A particle on a graph of seven sites and nine bonds with three leads

A particle hops with amplitude −1 along the bonds 1–2, 2–3, 2–4, 3–4, 3–5, 4–5, 4–6, 5–6, 6–7, and along semi-infinite chains: one at site 3, one at site 4 and one at site 6. The graph's sites have energies ε, and the chains' sites 0. Is the bottom of the spectrum, E₀, a bound state below the band edge −2?
  (a) ε = (1, 0, 2, 1, 0, 3, 0)
  (b) ε = (0, 0, 0, −1, −1, 0, 0)
  (c) ε = (1, 0, 0, 0, 1, 0, 1)
  (d) ε = (0, 0, 0, 0, 0, 0, 0)

Bounds are rounded outwards (lower ones down, upper ones up). Percentages come from the rounded numbers as printed.

(a) No hopping is positive, so for any positive ψ, H minus the ratios Hψ/ψ is a sum of squares. The least ratio is therefore a lower bound, even if ψ is not normalizable. Let ψ change by a factor x with each step out along a chain, where the ratio is then −x − 1/x. With x = 6/11 and ψ = (7, 23, 20, 28, 25, 12, 5), Hψ on the graph is
  7 − 23 = −16, −7 − 20 − 28 = −55, 40 − 23 − 28 − 25 − 120/11 = −516/11, 28 − 23 − 20 − 25 − 12 − 168/11 = −740/11, −20 − 28 − 12 = −60, 36 − 28 − 25 − 5 − 72/11 = −314/11, −12
The least ratio is −185/77 there and −157/66 outside, so E₀ ≥ −185/77 ≥ −2.4026.

For an upper bound, take x = 1/2 and ψ = (2, 6, 5, 7, 6, 3, 1). A chain at site i has the amplitudes ψᵢx, ψᵢx², …, which add ψᵢ²x²/(1 − x²) to the squared norm and −2ψᵢ²x/(1 − x²) to the energy. Over the chains Σψᵢ² = 83, so ⟨H⟩ = [−2(12 + 30 + 42 + 35 + 30 + 42 + 21 + 18 + 3) + 4 + 50 + 49 + 27 − 83·(4/3)]/[160 + 83·(1/3)] = −1340/563 ≤ −2.3801. As that is below −2, the particle binds.

Hence −2.4026 ≤ E₀ ≤ −2.3801, a gap of 5.9% of the trial state's binding energy (2.3801 − 2 = 0.3801). Numerically (uncertified) E₀ ≈ −2.3857, so the lower bound has 75% of the slack.

(b) With x = 2/7 and ψ = (3, 10, 14, 21, 17, 12, 4), Hψ is
  −10, −3 − 14 − 21 = −38, −10 − 21 − 17 − 4 = −52, −21 − 10 − 14 − 17 − 12 − 6 = −80, −17 − 14 − 21 − 12 = −64, −21 − 17 − 4 − 24/7 = −318/7, −12
The least ratio is −80/21 there and −53/14 outside, so E₀ ≥ −80/21 ≥ −3.8096.

For an upper bound, take x = 2/7 and ψ = (1, 4, 6, 9, 7, 5, 1). Over the chains Σψᵢ² = 142, so ⟨H⟩ = [−2(4 + 24 + 36 + 54 + 42 + 63 + 45 + 35 + 5) − 81 − 49 − 142·(28/45)]/[209 + 142·(4/45)] ≤ −3.7647. As that is below −2, the particle binds.

Hence −3.8096 ≤ E₀ ≤ −3.7647, a gap of 2.5% of the trial state's binding energy (3.7647 − 2 = 1.7647). Numerically E₀ ≈ −3.7688, so the lower bound has 91% of the slack.

(c) With x = 3/8 and ψ = (4, 15, 19, 23, 14, 15, 4), Hψ is
  4 − 15 = −11, −4 − 19 − 23 = −46, −15 − 23 − 14 − 57/8 = −473/8, −15 − 19 − 14 − 15 − 69/8 = −573/8, 14 − 19 − 23 − 15 = −43, −23 − 14 − 4 − 45/8 = −373/8, 4 − 15 = −11
The least ratio is −573/184 there and −73/24 outside, so E₀ ≥ −573/184 ≥ −3.1142.

For an upper bound, take x = 1/3 and ψ = (1, 4, 5, 6, 4, 4, 1). Over the chains Σψᵢ² = 77, so ⟨H⟩ = [−2(4 + 20 + 24 + 30 + 20 + 24 + 24 + 16 + 4) + 1 + 16 + 1 − 77·(3/4)]/[111 + 77·(1/8)] = −2974/965 ≤ −3.0818. As that is below −2, the particle binds.

Hence −3.1142 ≤ E₀ ≤ −3.0818, a gap of 3.0% of the trial state's binding energy (3.0818 − 2 = 1.0818). Numerically E₀ ≈ −3.0886, so the lower bound has 79% of the slack.

(d) With x = 4/11 and ψ = (6, 19, 25, 30, 23, 21, 7), Hψ is
  −19, −6 − 25 − 30 = −61, −19 − 30 − 23 − 100/11 = −892/11, −19 − 25 − 23 − 21 − 120/11 = −1088/11, −25 − 30 − 21 = −76, −30 − 23 − 7 − 84/11 = −744/11, −21
The least ratio is −76/23 there and −137/44 outside, so E₀ ≥ −76/23 ≥ −3.3044.

For an upper bound, take x = 1/3 and ψ = (2, 6, 7, 9, 7, 6, 2). Over the chains Σψᵢ² = 166, so ⟨H⟩ = [−2(12 + 42 + 54 + 63 + 49 + 63 + 54 + 42 + 12) − 166·(3/4)]/[259 + 166·(1/8)] = −3626/1119 ≤ −3.2403. As that is below −2, the particle binds.

Hence −3.3044 ≤ E₀ ≤ −3.2403, a gap of 5.2% of the trial state's binding energy (3.2403 − 2 = 1.2403). Numerically E₀ ≈ −3.2465, so the lower bound has 90% of the slack.